Building Bazley's bound for ¹A₁, ³B₂ and ¹B₂ in Li₂H₂⁶⁺ (triangle with a tail, R = 1.25 bohr)

Two electrons move in the continuum around fixed nuclei: Li(1), Li(2) and H(1) form an equilateral triangle of side R, and H(2) is a distance R beyond H(1), on the line from the triangle's centre, where R = 1.25. In atomic units Ĥ = h₁ + h₂ + 1/r₁₂, with h = −∇²/2 − 3/r_Li(1) − 3/r_Li(2) − 1/r_H(1) − 1/r_H(2). Energies omit the nuclear repulsion, 1/1.25 + 2·3/1.25 + 9/1.25 + 2·3/2.4148 ≈ 15.285. The point group is C2v, with Li(1) at (0, 0.63, −0.43), Li(2) at (0, −0.63, −0.43), H(1) at (0, 0, 0.66) and H(2) at (0, 0, 1.91). In each of the sectors ¹A₁ (totally symmetric), ³B₂ (transforming like y) and ¹B₂, the levels are E₀ ≤ E₁ ≤ …, with each multiplet counted once. Which configurations carry the lower bound on E₀?

Bounds are rounded outwards (lower ones down, upper ones up). Gaps and percentages come from the printed numbers.

The states of h below −1.58 are counted by the eigenvalues above 1 of its Birman–Schwinger kernel. Expanding that in 2024 Sturmians, with a bound on the rest, shows that eigenvalue number 29 is at most 0.962, so there are only 28: 12×a₁ + 7×b₂ + 6×b₁ + 3×a₂. Gaussian orbitals |i⟩ approximate those, and b₁ + 3×a₁ + 2×b₂ + a₂ more, marked °, allow for correlation. Bounds on their residuals prove h ≥ Σ eᵢ|i⟩⟨i| − 1.58(1 − P), where P projects on all 35. These are the main ones used below, with their radius about the centre of charge, their mean inverse distance from each kind of centre (which shows where they sit) and their e:

orbital | √⟨r²⟩ | ⟨1/r_Li(1)⟩ | ⟨1/r_H(1)⟩ | ⟨1/r_H(2)⟩ | e
1a₁ | 0.836 | 1.87 | 0.89 | 0.43 | −8.663
1b₂ | 0.938 | 2.04 | 0.79 | 0.42 | −7.492
2a₁ | 1.09 | 0.90 | 1.60 | 0.70 | −5.109
3a₁ | 1.7 | 0.77 | 0.67 | 0.60 | −3.723
4a₁ | 1.4 | 1.01 | 0.71 | 0.40 | −3.627
5a₁ | 1.9 | 0.65 | 0.71 | 0.96 | −3.204
3b₂ | 2.0 | 0.74 | 0.50 | 0.32 | −2.964
7a₁ | 2.4 | 0.53 | 0.51 | 0.52 | −2.190
8a₁ | 2.9 | 0.48 | 0.46 | 0.41 | −2.091
7b₂ | 3.6 | 0.42 | 0.33 | 0.24 | −1.703
13a₁° | 2.0 | 1.10 | 0.92 | 0.43 | −1.025
15a₁° | 1.9 | 1.60 | 0.81 | 0.43 | −0.567
9b₂° | 2.1 | 1.45 | 0.61 | 0.36 | −0.387

Without repulsion a configuration has its bare energy, the sum of its e. A state with an electron outside P is only known to lie above −8.663 − 1.58 = −10.243, a ceiling on every bound from these orbitals. Bazley's projection restores part of the repulsion: by Cauchy–Schwarz, 1/r₁₂ is at least the operator that is (Q r₁₂ Q)⁻¹ on a set Q of configurations and 0 elsewhere, so that replacement lowers every level. A bound is set either by an eigenvalue of the matrix inside Q or by something left outside. Q starts from the lowest configuration. Each later step adds the lowest one outside if that holds the bound down, and otherwise the one that gains most at that step. The first few give a certificate: with their bare energies D on a diagonal and a rounded matrix M ≥ Q r₁₂ Q, completing squares in D + M⁻¹ − x leaves as many negative ones as there are eigenvalues below x. That is done with the exact M⁻¹ and shown rounded, without terms under 0.0005, and rounding M and x can leave it a little below the table's row for the same configurations. The conclusions use each table's last row, and not these short certificates.

¹A₁ has 15·16/2 (a₁⊗a₁) + 9·10/2 (b₂⊗b₂) + 7·8/2 (b₁⊗b₁) + 4·5/2 (a₂⊗a₂) = 203 configurations. From above, 256 correlated Gaussians give −16.0658, which leaves 1.2602 to recover from bare (1a₁)².

added to Q | its bare energy | bound set by | E₀ ≥ | recovered
(1a₁)² | −8.663 − 8.663 = −17.326 | Q's matrix | −16.280 | 83.0%
(1b₂)² | −7.492 − 7.492 = −14.984 | Q's matrix | −16.219 | 87.8%
1a₁ 3a₁ | −8.663 − 3.723 = −12.386 | Q's matrix | −16.206 | 88.9%
1a₁ 4a₁ | −8.663 − 3.627 = −12.290 | Q's matrix | −16.200 | 89.4%
1a₁ 15a₁° | −8.663 − 0.567 = −9.230 | Q's matrix | −16.194 | 89.8%
1a₁ 5a₁ | −8.663 − 3.204 = −11.867 | Q's matrix | −16.188 | 90.3%
1a₁ 8a₁ | −8.663 − 2.091 = −10.754 | Q's matrix | −16.183 | 90.7%
all 203 |  | Q's matrix | −16.120 | 95.7%

For the first three, with x = −16.208:

rows of M | rows of M⁻¹, to four decimals | diagonal of D + M⁻¹ − x
0.957  −0.312  −0.149 | 1.1727  0.3433  0.1020 | 0.0547
−0.312  1.064  0.006 | 0.3433  1.0404  0.0265 | 2.2644
−0.149  0.006  1.693 | 0.1020  0.0265  0.5995 | 4.4215

The quadratic form is about 4.422(v₃ + 0.023v₁ + 0.006v₂)² + 2.264(v₂ + 0.151v₁)² + 0.0005v₁². Outside Q nothing is below 1a₁ 2a₁ at −13.772, so E₀ ≥ −16.208, against the table's −16.206.

³B₂ has 15·9 (a₁⊗b₂) + 7·4 (b₁⊗a₂) = 163 configurations. From above, 256 correlated Gaussians give −15.3300, which leaves 0.8250 to recover from bare 1a₁ 1b₂.

added to Q | its bare energy | bound set by | E₀ ≥ | recovered
1a₁ 1b₂ | −8.663 − 7.492 = −16.155 | Q's matrix | −15.403 | 91.2%
1b₂ 4a₁ | −7.492 − 3.627 = −11.119 | Q's matrix | −15.383 | 93.6%
1b₂ 13a₁° | −7.492 − 1.025 = −8.517 | Q's matrix | −15.378 | 94.2%
1b₂ 7a₁ | −7.492 − 2.190 = −9.682 | Q's matrix | −15.375 | 94.5%
1b₂ 8a₁ | −7.492 − 2.091 = −9.583 | Q's matrix | −15.372 | 94.9%
1b₂ 3a₁ | −7.492 − 3.723 = −11.215 | Q's matrix | −15.368 | 95.4%
1a₁ 3b₂ | −8.663 − 2.964 = −11.627 | Q's matrix | −15.365 | 95.8%
all 163 |  | Q's matrix | −15.343 | 98.4%

For the first three, with x = −15.379:

rows of M | rows of M⁻¹, to four decimals | diagonal of D + M⁻¹ − x
1.330  −0.252  −0.104 | 0.7805  0.1294  0.0525 | 0.0045
−0.252  1.567  −0.115 | 0.1294  0.6626  0.0490 | 4.9226
−0.104  −0.115  1.830 | 0.0525  0.0490  0.5525 | 7.4145

The quadratic form is about 7.415(v₃ + 0.007v₁ + 0.007v₂)² + 4.922(v₂ + 0.026v₁)² + 0.0007v₁². Outside Q nothing is below 1b₂ 2a₁ at −12.601, so E₀ ≥ −15.379, against the table's −15.378.

¹B₂ has 15·9 (a₁⊗b₂) + 7·4 (b₁⊗a₂) = 163 configurations. From above, 256 correlated Gaussians give −14.3653, which leaves 1.7897 to recover from bare 1a₁ 1b₂.

added to Q | its bare energy | bound set by | E₀ ≥ | recovered
1a₁ 1b₂ | −8.663 − 7.492 = −16.155 | Q's matrix | −14.736 | 79.3%
1a₁ 3b₂ | −8.663 − 2.964 = −11.627 | Q's matrix | −14.719 | 80.2%
1a₁ 9b₂° | −8.663 − 0.387 = −9.050 | Q's matrix | −14.705 | 81.0%
1b₂ 3a₁ | −7.492 − 3.723 = −11.215 | Q's matrix | −14.692 | 81.7%
1a₁ 7b₂ | −8.663 − 1.703 = −10.366 | Q's matrix | −14.679 | 82.5%
1b₂ 15a₁° | −7.492 − 0.567 = −8.059 | Q's matrix | −14.669 | 83.0%
1b₂ 5a₁ | −7.492 − 3.204 = −10.696 | Q's matrix | −14.657 | 83.7%
all 163 |  | Q's matrix | −14.525 | 91.1%

For the first three, with x = −14.707:

rows of M | rows of M⁻¹, to four decimals | diagonal of D + M⁻¹ − x
0.705  −0.134  −0.095 | 1.4541  0.1179  0.0983 | 0.0061
−0.134  1.876  −0.268 | 0.1179  0.5547  0.0926 | 3.6347
−0.095  −0.268  1.727 | 0.0983  0.0926  0.5988 | 6.2558

The quadratic form is about 6.256(v₃ + 0.016v₁ + 0.015v₂)² + 3.633(v₂ + 0.032v₁)² + 0.0008v₁². Outside Q nothing is below 1b₂ 2a₁ at −12.601, so E₀ ≥ −14.707, against the table's −14.705.

Taking out of the full Q every configuration with an orbital of one symmetry lowers the bounds by:

orbitals | ¹A₁ | ³B₂ | ¹B₂
a₁ | 1.206 (to bare (1a₁)²) | 0.812 (to bare 1a₁ 1b₂) | 1.630 (to bare 1a₁ 1b₂)
b₂ | 0.075 | 0.812 (to bare 1a₁ 1b₂) | 1.630 (to bare 1a₁ 1b₂)
b₁ | 0.011 | 0.002 | 0.018
a₂ | 0.002 | 0.002 | 0.018

The full bounds took 24 s. In the vector that attains each (uncertified), the slack comes from the projected repulsion and from replacing h by e. Those two parts reach from the unrounded bound up to that vector's own true energy, and so need not add up to the gap to the Gaussians' upper bound. That gap is also given relative to the ionization energy (the ion's ground energy, from a separate trial function, less this level's upper bound: −8.661 + 16.065 = 7.404 for ¹A₁, −8.661 + 15.330 = 6.669 for ³B₂, −8.661 + 14.365 = 5.704 for ¹B₂).

sector | leading weights | true − projected repulsion | ⟨h₁ + h₂⟩ − bare | gap
¹A₁ | (1a₁)² 0.965, (1b₂)² 0.031, 1a₁ 3a₁ 0.0010 | 1.1700 − 1.1128 = 0.0572 | 0.0045 | 0.0542 (0.73%)
³B₂ | 1a₁ 1b₂ 0.998, 1b₂ 4a₁ 0.00095 | 0.8110 − 0.8019 = 0.0091 | 0.0044 | 0.0130 (0.19%)
¹B₂ | 1a₁ 1b₂ 0.986 | 1.7378 − 1.5626 = 0.1752 | 0.0088 | 0.1597 (2.8%)